Consistent marginals for the spin-(½, 3/2) compass comb

Each cell n ∈ ℤ has spins aₙ and bₙ of lengths ½ and 3/2 (ħ = 1), and

H = Σₙ [aˣₙaˣₙ₊₁ + 0.75 aᶻₙbᶻₙ].

Bound the ground-state energy per cell, e, by requiring a cluster's density matrix to look translation invariant.

Gaps and percentages come from the printed, rounded numbers.

On the consecutive sites a₁, b₁, a₂, b₂, a₃, b₃ (written a₁…b₃), sharing each term equally among its copies gives

K = (1/2) (aˣ₁aˣ₂ + aˣ₂aˣ₃) + (1/4) (aᶻ₁bᶻ₁ + aᶻ₂bᶻ₂ + aᶻ₃bᶻ₃),

whose translates add up to H. The sectors of K begin at −0.497 for even parity of the number of steps down from all spins up and −0.604052 for odd. So e ≥ −0.60406 (bounds are verified and rounded outwards). Averaged over translations, the true state has the same reduced density matrix (marginal) on a₁…b₂ and a₂…b₃, and minimizing ⟨K⟩ under that condition raises the bound to −0.59627. To see what matters, each row below requires one more operator to have the same mean on all its copies in the cluster. Each was picked for its gain and simplicity, from up to 13 tried at that step.

operator | copies' means in the previous optimal density matrix | e ≥ | part of the full gain so far
aᶻₙbᶻₙ | −0.707, −0.672, −0.707 | −0.59627 | 100%

The multipliers of these conditions add terms that cancel between translates. Rounded, they give the certificate

K′ = 0.5 aˣ₁aˣ₂ + 0.5 aˣ₂aˣ₃ + 0.1 aᶻ₁bᶻ₁ + 0.55 aᶻ₂bᶻ₂ + 0.1 aᶻ₃bᶻ₃.

The sectors of K′ begin at −0.550 for even parity and −0.5966305 for odd. So e ≥ −0.59664. The last row's −0.59627 uses the multipliers before rounding, in a separate certificate.

Matrix-product states of bond dimension χ give e ≤ −0.5906 (χ = 2 to 32). The best product state found has −0.5625, so the correlation energy is about 0.0281. The table's three lower bounds impose no condition, equal means for the terms of H, and equal marginals. The gap from the third to −0.5906 is given relative to the correlation energy.

best cluster tried of each length | states | no condition | terms of H | marginals | gap | time
a₁b₁a₂ | 16 | −0.616 | −0.616 | −0.616 | 90% | 0.02 s
a₁…b₂ | 64 | −0.616 | −0.616 | −0.616 | 90% | 0.03 s
a₁…a₃ | 128 | −0.605 | −0.59627 | −0.59627 | 20% | 0.07 s
a₁…b₃ | 512 | −0.60406 | −0.59627 | −0.59627 | 20% | 2 s

Hence −0.59627 ≤ e ≤ −0.5906. The lower bound comes from the marginals on a₁…a₃, by a separate certificate that is not printed. On a₁…b₃, operators outside H add nothing to the digits of −0.59627.

uncertified mean | optimum on 6 spins | trial state
aˣₙaˣₙ₊₁ | −0.073 | −0.057
aᶻₙbᶻₙ | −0.698 | −0.711

With coefficient g on O = aᶻₙbᶻₙ, equal marginals within a₁…a₃ and freshly optimized trial states with χ ≤ 16 give:

g | e ≥ | e ≤ | product state | gap | ⟨O⟩ at the optimum | in the trial state
0.375 | −0.356 | −0.340 | −0.329 | 145% | −0.543 | −0.566
0.75 | −0.59627 | −0.5906 | −0.5625 | 20% | −0.698 | −0.711
1.125 | −0.8651 | −0.8623 | −0.8438 | 15% | −0.729 | −0.733
1.5 | −1.1405 | −1.1389 | −1.1250 | 12% | −0.739 | −0.741
2.25 | −1.69746 | −1.69677 | −1.68750 | 7.4% | −0.745 | −0.746